Temple and Schur bounds for Fe₄ as a butterfly

All 4 sites are Fe³⁺ (s = 5/2). H = Σ J Sᵢ·Sⱼ over 5 bonds (model values, cm⁻¹):
J = 50 on 1–2, 2–4
J = 40 on 2–3
J = 12 on 1–4
J = 10 on 1–3
Bound E(S), the lowest energy of total spin S, and find the ground state's spin.

Bounds are rounded outwards (lower ones down, upper ones up), and the squared elements w and the terms of Schur's sum are rounded up. Errors and differences come from the printed numbers.

With S(…) summing spins, H is H₀ = 10 S₁·S(3,4) + 50 S(1,3,4)·S₂ plus V = 2 S₁·S₄ − 10 S₂·S₃. If S(3,4) and S(1,3,4) have spins a and b, H₀ has Kambe's levels ε = −5 a(a+1) − 20 b(b+1) + 25 S(S+1) − 262.5. Piece by piece,
  2 S₁·S₄ ≥ −2×(5/2)×(5/2 + 1) = −17.5
  −10 S₂·S₃ ≥ −10×(5/2)×(5/2) = −62.5
So V ≥ −17.5 − 62.5 = −80.

By Weyl, a sector's nth level is at least its nth ε − 80; ρ is this bound for n = 2. Its first Kambe state has ⟨H⟩ = η ≥ E, where each bond of V adds J × projection factors × the dot product of the groups it joins. V's squared elements w to other states follow from 6j symbols, and only nonzero ones are listed. Temple gives E ≥ η − Σw/(ρ − η) if η < ρ. The Schur complement gives E ≥ L if L < ρ and Σ w/(ε − 80 − L) ≤ η − L.

S = 5, 21 multiplets: (a, b) = (5, 15/2) at ε = −937.5, (5, 13/2) at −637.5, (4, 13/2) at −587.5, (5, 11/2) at −377.5, …
  η = −937.5 + 2×(1/2)×(25/2) − 10×(1/3)×(−85/4) = −5125/6, between −854.167 and −854.166, and ρ = −717.5.
  To (5, 13/2) at −637.5: w = 10²×50/63 < 79.37
  To (4, 13/2) at −587.5: w = 10²×50/21 < 238.1
  Temple: E ≥ −854.167 − 317.47/136.666 ≥ −856.49.
  Schur: L = −856.01 works, as 79.37/138.51 + 238.1/188.51 ≤ 0.574 + 1.264 = 1.838 ≤ 1.843.

S = 4, 24 multiplets: (a, b) = (5, 13/2) at ε = −887.5, (4, 13/2) at −837.5, (5, 11/2) at −627.5, (4, 11/2) at −577.5, …
  η = −887.5 + 2×(1/2)×5 − 10×(14/39)×(−75/4) = −21195/26, between −815.193 and −815.192, and ρ = −917.5.
  To (4, 13/2) at −837.5: w = (13×2 − 5×10)²×75/2704 < 15.98
  To (5, 11/2) at −627.5: w = 10²×225/169 < 133.2
  To (4, 11/2) at −577.5: w = 10²×350/169 < 207.2
  Temple fails, as η ≥ ρ.
  Schur: L = −917.66 works, as 15.98/0.16 + 133.2/210.16 + 207.2/260.16 ≤ 99.875 + 0.634 + 0.797 = 101.306 ≤ 102.467.

S = 3, 24 multiplets: (a, b) = (5, 11/2) at ε = −827.5, (4, 11/2) at −777.5, (3, 11/2) at −737.5, (5, 9/2) at −607.5, …
  η = −827.5 + 2×(1/2)×(−3/2) − 10×(57/143)×(−65/4) = −16813/22, between −764.228 and −764.227, and ρ = −857.5.
  To (4, 11/2) at −777.5: w = (11×2 − 5×10)²×56/1089 < 40.32
  To (5, 9/2) at −607.5: w = 10²×189/121 < 156.2
  To (4, 9/2) at −557.5: w = 10²×637/363 < 175.5
  Temple fails, as η ≥ ρ.
  Schur: L = −857.94 works, as 40.32/0.44 + 156.2/170.44 + 175.5/220.44 ≤ 91.637 + 0.917 + 0.797 = 93.351 ≤ 93.712.

S = 2, 21 multiplets: (a, b) = (5, 9/2) at ε = −757.5, (4, 9/2) at −707.5, (3, 9/2) at −667.5, (2, 9/2) at −637.5, …
  η = −757.5 + 2×(1/2)×(−7) − 10×(46/99)×(−55/4) = −12611/18, between −700.612 and −700.611, and ρ = −787.5.
  To (4, 9/2) at −707.5: w = (9×2 − 5×10)²×91/1296 < 71.91
  To (5, 7/2) at −577.5: w = 10²×455/324 < 140.5
  To (4, 7/2) at −527.5: w = 10²×455/324 < 140.5
  Temple fails, as η ≥ ρ.
  Schur: L = −788.34 works, as 71.91/0.84 + 140.5/130.84 + 140.5/180.84 ≤ 85.608 + 1.074 + 0.777 = 87.459 ≤ 87.728.

Diagonalization certifies −855.21424 ≤ E(5) ≤ −855.21423. Errors from that upper end, relative to η − E ≈ −854.166 + 855.21423 = 1.04823, with Schur and Ritz keeping the lowest Kambe states exactly:
  Weyl: ≥ −1017.5 (15482%)
  Temple: ≥ −856.49 (122%)
  1 state: ≥ −856.01 (76%), ≤ −854.166 (100%)
  2 states: ≥ −855.74 (50%), ≤ −854.45 (73%)
  3 states: ≥ −855.2157 (0.14%), ≤ −855.2080 (0.59%)
  5 states: ≥ −855.21491 (0.065%), ≤ −855.2111 (0.30%)
  9 states: ≥ −855.21425 (<0.01%), ≤ −855.21423 (<0.01%)
With the true second level, about −585.4, in place of ρ, Temple's formula would give −854.166 − 317.47/268.766 ≈ −855.35, an error of 13%.

For other spins Weyl gives E(1) ≥ −757.5 from (5, 7/2), E(6) ≥ −717.5 from (5, 15/2), E(0) ≥ −667.5 from (5, 5/2), and no less for the rest. That leaves S = 3, 4 and 5 open. With every sector diagonalized, E(5) ≤ −855.21423 and any other spin has E ≥ −816.941, so 5 is lowest, by at least 38.27323 cm⁻¹.